Sums of squares for the gap of a 6-state chain with a matrix-product ground state

On an infinite chain with the states |0⟩, |1⟩, |2⟩, |3⟩, |4⟩, |5⟩, Ω has amplitudes ⋯A(s₁)A(s₂)⋯, where
A(0) = [[0,0,0], [0,0,0], [0,2,0]]
A(1) = [[0,1,0], [0,0,−1], [0,0,0]]
A(2) = [[0,1,0], [0,0,1], [0,0,0]]
A(3) = [[0,0,0], [1,0,0], [0,−2,0]]
A(4) = [[0,0,0], [0,1,0], [0,0,−2]]
A(5) = [[0,0,1], [0,0,0], [0,0,0]]
In H = Σhᵢ, each h projects 2 adjacent sites on the kernel of their density matrix in Ω. Bound the bulk gap Δ.

All bounds are rounded outwards (lower ones down, upper ones up). The percentage width comes from the printed bounds, as does the percentage after “at least”, which is rounded down.

The entries of A(s₁)A(s₂) give the 2-site states that occur in Ω:
(1,1): |13⟩ + |23⟩
(1,2): |14⟩ + |24⟩ + 2|50⟩ − 2|53⟩
(1,3): −|11⟩ + |12⟩ − |21⟩ + |22⟩ − 2|54⟩
(2,1): |43⟩
(2,2): −2|10⟩ + 2|13⟩ + 2|20⟩ − 2|23⟩ + |31⟩ + |32⟩ + |44⟩
(2,3): 2|14⟩ − 2|24⟩ + |35⟩ − |41⟩ + |42⟩
(3,1): 2|03⟩ − 2|33⟩
(3,2): 2|04⟩ − 2|34⟩ − 4|40⟩ + 4|43⟩
(3,3): −2|01⟩ + 2|02⟩ + 2|31⟩ − 2|32⟩ + 4|44⟩
They span 9 of 36 dimensions. Products of length 2 span all 3×3 matrices and 3 sites have exactly 9 zero-energy states. So on any longer stretch those differ only by their end indices, and Ω is the infinite chain's only one. The range of h, split into the parts P that it does not mix, is the orthogonal complement, spanned by these orthogonal vectors (squared norms in brackets):
P₁: φ₁ = |00⟩ (1); φ₂ = |05⟩ (1); φ₃ = |15⟩ (1); φ₄ = |25⟩ (1); φ₅ = |30⟩ (1); φ₆ = |45⟩ (1); φ₇ = |51⟩ (1); φ₈ = |52⟩ (1); φ₉ = |55⟩ (1)
P₂: φ₁₀ = |01⟩ + |02⟩ (2); φ₁₁ = |10⟩ + |20⟩ (2); φ₁₂ = |01⟩ − |02⟩ + |31⟩ − |32⟩ (4); φ₁₃ = |10⟩ + |13⟩ − |20⟩ − |23⟩ (4); φ₁₄ = |01⟩ − |02⟩ − 2|31⟩ + 2|44⟩ (10); φ₁₅ = 4|01⟩ − 4|02⟩ + 5|10⟩ − 5|13⟩ − 5|20⟩ + 5|23⟩ + 12|31⟩ + 20|32⟩ + 8|44⟩ (740)
P₃: φ₁₆ = |03⟩ + |33⟩ (2)
P₄: φ₁₇ = |04⟩ + |34⟩ (2); φ₁₈ = |04⟩ − |34⟩ + |40⟩ (3)
P₅: φ₁₉ = |11⟩ + |12⟩ (2); φ₂₀ = |21⟩ + |22⟩ (2); φ₂₁ = |11⟩ − |12⟩ − |54⟩ (3); φ₂₂ = |11⟩ − |12⟩ − 3|21⟩ + 3|22⟩ + 2|54⟩ (24)
P₆: φ₂₃ = |35⟩ + |41⟩ (2); φ₂₄ = |50⟩ + |53⟩ (2); φ₂₅ = |35⟩ − |41⟩ − 2|42⟩ (6); φ₂₆ = 2|14⟩ + 2|24⟩ − |50⟩ + |53⟩ (10); φ₂₇ = 3|14⟩ − 3|24⟩ − 4|35⟩ + 4|41⟩ − 4|42⟩ (66)

The transfer map E(X) = ΣA(s)XA(s)ᵀ is [[0,2,1], [1,1,2], [0,8,4]] on X₁₁,X₂₂,X₃₃, [[0,0], [−2,−2]] on X₁₂,X₂₃ (likewise transposed) and 0 on X₁₃ (likewise transposed). From (x + 2)³x⁵(x − 7) = 0 its top eigenvalue is λ = 7, with left eigenvector L = diag(1, 7, 5) and right R = diag(2, 3, 8). The next in modulus is −2, so the correlation length is 0.798.

Upper bound. Superpose, with phases zˣ = e^(ikx), the states in which site x has B in place of A, where B(0) = 2e₂₂ − e₃₃, B(1) = 0, B(2) = 0, B(3) = −4e₂₂, B(4) = −2e₂₃, B(5) = 0 in matrix units eᵢⱼ. A term of H feels only the copies with B under it, and each φ with N ≠ 0 contributes:
φ | N = ⟨φ|BA + zAB⟩ | tr(N†LNR)/‖φ‖²
φ₁ | (−2+4z)e₃₂ | 300 − 240 cos k
φ₅ | −4ze₃₂ | 240
φ₁₁ | 4ze₁₂ | 24
φ₁₂ | 4e₂₃ | 224
φ₁₃ | 2ze₂₃ | 56
φ₁₄ | (−4−4z)e₂₃ | 896/5 + (896/5) cos k
φ₁₅ | (−16−6z)e₂₃ | 4088/185 + (2688/185) cos k
φ₁₆ | −2e₂₁ + 2e₃₂ | 58
φ₁₇ | −2e₂₂ + 2e₃₃ | 122
φ₁₈ | (2+2z)e₂₂ + (2−6z)e₃₃ | 1768/3 − 264 cos k
φ₂₄ | −ze₁₃ | 4
φ₂₆ | −7ze₁₃ | 196/5
The sum 1857.8 − (11480/37) cos k, over λ²tr(LR) = 3087, is the energy per site: 0.7023 at k = π. Copies 0,1,2,3 sites apart overlap by 76/49, −544/1029, 0.151, −0.0432, and the Fourier sum of all overlaps is the squared norm per site, 2228/735. So Δ ≤ 0.232. The single mode Σₓe^(ikx)(Oₓ − ⟨O⟩)Ω with O = |4⟩⟨1| and k = π gives 0.678. Optimizing B on 1, 2 sites (45, 270 parameters, 0.2 s) gives Δ ≤ 0.228, 0.2120 at k = π.

Lower bounds. Let εₘ be the least nonzero level of m consecutive terms with open ends. Terms more than 1 apart commute, so their products are ≥ 0, and ‖h‖ ≤ 1. Squaring the block and adding its translates, as Knabe did, then gives Δ ≥ (mεₘ − 1)/(m − 1), which no length below makes positive. More flexibly, a semidefinite program makes Σᵢⱼhᵢhⱼ/(m − |i − j|) − γΣhᵢ/m + Y⊗1 − 1⊗Y ≥ 0 on the block, where Y acts on the excited states of m − 1 terms, within each class of strings that they connect. Over all translates Y cancels and only distant products are missing, so H² ≥ γH and Δ ≥ γ.
m | largest matrix | εₘ ≥ | unknowns in Y | γ | seconds
2 | 39 | 0.1303 | 59 | 0.0126 | 0.2
3 | 220 | 0.1727 | 2684 | 0.2073 | 10

What mattered at m = 2. Each version of that inequality is limited by a worst block state (uncertified), whose products at distance 0, 1, … add up to about the best γ, in units of its energy.
version | % of its energy in the leading parts of h | products by distance | γ
Y = 0 | P₆: 66, P₂: 32, P₄: 2 | 1.000, −1.739 | none
full | P₄: 38, P₁: 29, P₂: 23, P₆: 5, the rest: 5 | 1.0000, −0.9874 | 0.0126
The best trial state puts 31, 20, 3, 44, <1, 2% of its energy in P₁, P₂, P₃, P₄, P₅, P₆.

So 0.2073 ≤ Δ ≤ 0.2120, a width of 2.2% of the upper bound. The level ε₃ ≤ 0.1728, with 3, 51, 46% of its energy on successive terms, lies at least 16% below Δ: the ends put it inside the bulk gap. A ring of 5 sites has gap 0.255 (uncertified), but these bounds are for the infinite chain.